Glauber dynamics of the Ising ferromagnet in a field on the square–octagon lattice

Every site of the square–octagon lattice (each site has 2 square bonds and 1 linking bond) has a spin + or −. A configuration's weight has a factor 3/2 per square bond with equal spins, 6 per linking bond with equal spins and 5 per +. At rate 1 each site is redrawn given the rest. Bound the generator's least nonzero decay rate Δ, for all large periodic systems whose sides are multiples of 6 cells.

All bounds and ranges are rounded outwards (lower limits down, upper ones up). The percentage width comes from the printed bounds.

Dobrushin's bound. A one-site difference between two coupled copies heals at rate 1. It spreads to a neighbour no faster than its influence, the total variation by which it changes that neighbour's law. So Δ ≥ 1 − Σ influence. Throughout, outside neighbours are treated as independent, even if shared or adjacent, which only adds cases. A site's law, as one neighbour (the partner) changes, with one row for each value of its odds:
other neighbours | odds +:− without the partner | P(+) if the partner is +, − | influence
square bond:
square +, linking + | 45:1 | 135/137, 30/31 | 75/4247
square +, linking − | 5:4 | 15/23, 5/11 | 50/253
square −, linking + | 20:1 | 30/31, 40/43 | 50/1333
square −, linking − | 5:9 | 5/11, 10/37 | 75/407
linking bond:
square ++ | 45:4 | 135/137, 15/23 | 1050/3151
square +− | 5:1 | 30/31, 5/11 | 175/341
square −− | 20:9 | 40/43, 10/37 | 1050/1591
With the largest influences rounded up, 1 − (2·50/253 + 1·0.66) is about −0.055, so it fails.

Pairs. Minus the generator is a sum H of projectors hₓ = 1 − (conditional average over site x), which commute unless adjacent, so H² ≥ H + Σ{h,h′} over bonds. Also {h,h′} ≥ −c(h + h′), with c the two sites' maximal correlation given the rest. The largest distinct values:
bond | their odds without each other | joint weights | c²
square | 5:4, 5:4 | [[75,40], [40,48]] | 2000²/(115·88·115·88) = 2500/64009
linking | 20:9, 20:9 | [[400,30], [30,81]] | 31500²/(430·111·430·111) = 0.4356
So the largest c on each bond equals the largest influence, and this gains nothing on Dobrushin.

The coefficient of h may depend on the other sites, which h leaves alone. An exact check shows {h,h′} + ah + a′h′ ≥ 0 with these a, listed by the site's odds without its partner, for partner +, −:
square bond: 45:1 → 0.16, −0.03; 5:4 → 0.28, 0.12; 20:1 → 0.15, −0.01; 5:9 → 0.29, 0.13
linking bond: 45:4 → 0.46, 0.22; 5:1 → 0.66, 0.36; 20:9 → 0.81, 0.51
Over its bonds, a site's a add up to 2·0.16 + 0.46 = 0.78 amid square ++, linking +; −0.03 + 0.15 + 0.66 = 0.78 amid square +−, linking +; 2·0.28 + 0.22 = 0.78 amid square ++, linking −; 0.12 + 0.29 + 0.36 = 0.77 amid square +−, linking −; −2·0.01 + 0.81 = 0.79 amid square −−, linking +; 2·0.13 + 0.51 = 0.77 amid square −−, linking −. The largest possible sum is 0.79, so Δ ≥ 0.21.

Clusters. A semidefinite program shares the products in H² among the bonds and the connected sets of k sites, so that each set's Σb{h,h′} + Σah is ≥ 0 for every boundary. Then Δ ≥ 1 − Σa, summed over the sets that contain a site.
k | shapes | boundary cases | Δ ≥ (each a constant) | Δ ≥ (each a depends on the neighbours) | unknowns in the latter | seconds
2 | 2 | 16 | fails (≈ −0.055) | 0.236 | 14 | 0.02
3 | 2 | 60 | 0.149 | 0.505 | 55 | 0.1
4 | 5 | 157 | 0.268 | 0.551 | 120 | 1
5 | 6 | 452 | 0.313 | 0.578 | 254 | 17
Without the positive products of non-neighbours, k = 5 gives 0.332.

Upper bound. Δ ≤ ⟨H²⟩/⟨H⟩ for any test function. Take Σεₓuₓ, with u = 1, −1 on +, − and ε of one sign. With dₓ = hₓuₓ, the ratio is 1 + 2Σ_bonds Re(ε*ε′)⟨dd′⟩/Σ_sites |ε|²⟨d²⟩. Each average lies between its extremes over all boundary conditions of a surrounding patch:
patch | ⟨d²⟩ | ⟨dd′⟩ square | ⟨dd′⟩ linking | Δ ≤
6 sites (0.01 s) | 0.079 to 0.199 | −0.0103 to −0.0018 | −0.12 to −0.026 | 0.852
10 sites (0.01 s) | 0.08 to 0.115 | −0.00496 to −0.00188 | −0.0593 to −0.0273 | 0.730
14 sites (0.03 s) | 0.0805 to 0.096 | −0.0034 to −0.00189 | −0.0311 to −0.0277 | 0.673
20 sites (0.5 s) | 0.0807 to 0.0829 | −0.00228 to −0.00191 | −0.0288 to −0.0277 | 0.620
Per cell, the last is 1 + (−8·0.00191 − 4·0.0277)/(4·0.0829). So 0.578 ≤ Δ ≤ 0.620, a width of 6.8% of the upper bound.